Bounds from closed walks for the Hubbard model on the stub chain at n = 1

Spin-½ electrons move on an infinite one-dimensional lattice with sites A, B and C in each cell. Each cell's bonds, with the far end's cell offset in brackets, are of two types:
  α (backbone): A–B, B–A(1)
  β (stubs): A–C
Coordination numbers are 3 for A, 2 for B, and 1 for C.

  H = −Σ_bonds t T_ij + Σ_sites U d_i,

with T_ij = Σ_σ (c†_iσ c_jσ + h.c.), n_i = n_i↑ + n_i↓ and d_i = n_i↑ n_i↓. Here t = 1 and U = 2. There is n = 1 electron per site, and e is the ground-state energy per site. What do closed walks prove about e and ⟨d⟩?

Bounds are rounded outwards (lower ones down, upper ones up). Gaps come from the printed bounds, as does the percentage after “at least”, which is rounded down.

The Langer–Mattis bound. The lattice is bipartite, with A on one side and B and C on the other, so averaging over particle–hole conjugation makes every ⟨n_iσ⟩ = ½. Then b_iσ = (2n_i,−σ − 1)c_iσ has {b, b†} = 1 and ⟨{c, b†}⟩ = 0, so c and b obey Pauli's principle as two orbitals would. Since d = (c†b + b†c)/4 + n_σ/2, H is quadratic in them apart from U/4 per site, and a level ε of the hopping matrix gives the block [[ε, 0.25], [0.25, 0]] for each spin. Filling the negative levels gives
  e ≥ 0.5 − avg √(ε² + 0.25),
where avg is the mean over that matrix's spectrum. The Fermi sea in a staggered magnetic field ±Δ has ⟨d_i⟩ = ¼ − m_i², m_i being its staggered shift of ⟨n_i↑⟩. With |U|m² ≥ 2Δm − Δ²/|U|,
  e ≤ 0.5 + Δ²/2 − avg √(ε² + Δ²).

At wave number k the levels solve ε³ − (3 + 2 cos k)ε = 0. Let w count the walks of j steps to each site. Then Σw², averaged over the start, is M_2j = avg ε^2j.
  From A, by j:
    1: 1 on B(−1), B, C. Σw² = 3.
    2: 3 on A; 1 on A(−1), A(1). Σw² = 11.
    3: 4 on B(−1), B; 3 on C; 1 on B(−2), C(−1), B(1), C(1). Σw² = 45.
    4: 11 on A; 6 on A(−1), A(1); 1 on A(−2), A(2). Σw² = 195.
    5: 17 on B(−1), B; 11 on C; 7 on B(−2), B(1); 6 on C(−1), C(1); 1 on B(−3), C(−2), B(2), C(2). Σw² = 873.
    6: 45 on A; 30 on A(−1), A(1); 9 on A(−2), A(2); 1 on A(−3), A(3). Σw² = 3989.
  From B, by j:
    1: 1 on A, A(1). Σw² = 2.
    2: 2 on B; 1 on B(−1), C, B(1), C(1). Σw² = 8.
    3: 4 on A, A(1); 1 on A(−1), A(2). Σw² = 34.
    4: 8 on B; 5 on B(−1), B(1); 4 on C, C(1); 1 on B(−2), C(−1), B(2), C(2). Σw² = 150.
    5: 17 on A, A(1); 7 on A(−1), A(2); 1 on A(−2), A(3). Σw² = 678.
    6: 34 on B; 24 on B(−1), B(1); 17 on C, C(1); 8 on B(−2), B(2); 7 on C(−1), C(2); 1 on B(−3), C(−2), B(3), C(3). Σw² = 3116.
  From C, by j:
    1: 1 on A. Σw² = 1.
    2: 1 on B(−1), B, C. Σw² = 3.
    3: 3 on A; 1 on A(−1), A(1). Σw² = 11.
    4: 4 on B(−1), B; 3 on C; 1 on B(−2), C(−1), B(1), C(1). Σw² = 45.
    5: 11 on A; 6 on A(−1), A(1); 1 on A(−2), A(2). Σw² = 195.
    6: 17 on B(−1), B; 11 on C; 7 on B(−2), B(1); 6 on C(−1), C(1); 1 on B(−3), C(−2), B(2), C(2). Σw² = 873.
So M_2 = (3 + 2 + 1)/3 = 2, M_4 = (11 + 8 + 3)/3 = 22/3, M_6 = (45 + 34 + 11)/3 = 30, M_8 = (195 + 150 + 45)/3 = 130, M_10 = 582 and M_12 = 7978/3.

In x = ε², the square root has negative even derivatives and positive odd ones. So Gauss's quadrature overestimates its mean, and Radau's, with an extra node at x = 0, underestimates it.
  One Gauss node, at M_2: e ≥ 0.5 − √(2 + 0.25) ≥ −1.0000.
  One Radau node, at M_4/M_2 = 11/3 with weight M_2²/M_4 = 6/11, and Δ = 0.6: 0.5 + 0.18 − (5/11) × 0.6 − (6/11)√(11/3 + 0.36) gives e ≤ −0.6872.
More nodes are zeros of the orthogonal polynomials P_(j+1) = εP_j − a_j P_(j−1), with a_j = 2, 5/3, 14/15, 64/35, 135/224, 679/288. Each sum is of weight × square root, and its bound is certified from unrounded values.
  Gauss, to M_6: 15x² − 69x + 28 = 0 at 0.44977 and 4.15023; 0.58107 × 0.83652 + 0.41893 × 2.09767 ≈ 1.36485, so e ≥ −0.8649.
  Radau, to M_8, Δ = 0.56: 7x² − 45x + 60 = 0 at 1.88756 and 4.54101; 0.35556 × 0.56000 + 0.34914 × 1.48363 + 0.29530 × 2.20332 ≈ 1.36775, so e ≤ −0.7109.
  Gauss, to M_10: 32x³ − 225x² + 363x − 36 = 0 at 0.10604, 2.28778 and 4.63744; 0.41394 × 0.59669 + 0.32418 × 1.59304 + 0.26188 × 2.21076 ≈ 1.34238, so e ≥ −0.8424.
  Radau, to M_12, Δ = 0.56: 18x³ − 169x² + 477x − 384 = 0 at 1.38246, 3.23231 and 4.77412; 0.33681 × 0.56000 + 0.24777 × 1.30233 + 0.21132 × 1.88306 + 0.20410 × 2.25560 ≈ 1.36959, so e ≤ −0.7127.
Walks of 16 steps give −0.8378 ≤ e ≤ −0.7129, and of 24 or 32 steps give −0.8371 ≤ e ≤ −0.7129, in <0.1 s. By Radau's rule the lower formula is at most −0.8370.

Anderson's bound instead spreads one cell of H − μN over equivalent terms of an operator h on the sites A0 B0 A1 B1 C1 A2, numbered from 1, and takes its lowest level over all particle numbers. Sites are named by position, so B1 is site B of cell 1. The best weights, at μ = 1, round to
  h = −0.24(T_12 + T_46)/2 − 1.76(T_23 + T_34)/2 − T_35 − 0.17(d_1 + d_6)/2 + 2.17 d_3 + 2(d_2 + d_4)/2 + 2 d_5 + 0.09(n_1 + n_6)/2 − 1.09 n_3 − (n_2 + n_4)/2 − n_5.
With 0, 1, 2, … electrons the lowest levels are about 0.00, −2.52, −4.46, −5.01, −5.374, −5.409, −5.407, −5.404, −5.365, −5.00, −4.45, −2.51, 0.00. The proved minimum gives e ≥ [−5.4090 + 1 × 3]/3 = −0.8030. A separate certificate, not shown, has less rounded coefficients, and its own minimum over all particle numbers gives −0.8022.
Below, U varies, and the best bounds' gap is relative to |upper bound|.
U | Langer–Mattis | cluster | upper bound | gap
0.5 | −1.0385 | −1.0556 | −1.0089 | 2.9%
1 | −0.9651 | −0.9638 | −0.9036 | 6.7%
2 | −0.8371 | −0.8022 | −0.7129 | 13%
4 | −0.6445 | −0.5637 | −0.4521 | 25%
8 | −0.4214 | −0.3245 | −0.2434 | 33%
The cluster is better at U = 1, 2, 4 and 8. At large U the two formulas tend to −4/|U| and −2/|U|.

At U = 2, a matrix-product state of bond dimension 100 improves the upper bound to −0.7641, so at least 41% of the gap between the two 32-step bounds lies on the upper side. Thus −0.8022 ≤ e ≤ −0.7641. The lower bound comes from the separate certificate for the cluster. Since e is concave in U with slope ⟨d⟩, the chord to U = 4 gives ⟨d⟩ ≥ (−0.5637 + 0.7641)/2 ≥ 0.100, and that to U = 0 gives ⟨d⟩ ≤ (−0.7641 + 1.1195)/2 ≤ 0.178. The bound −1.1195 at U = 0 is from the same Gauss rule. Uncertified, the lower formula's slope is 0.116, and the best trial state has 0.146.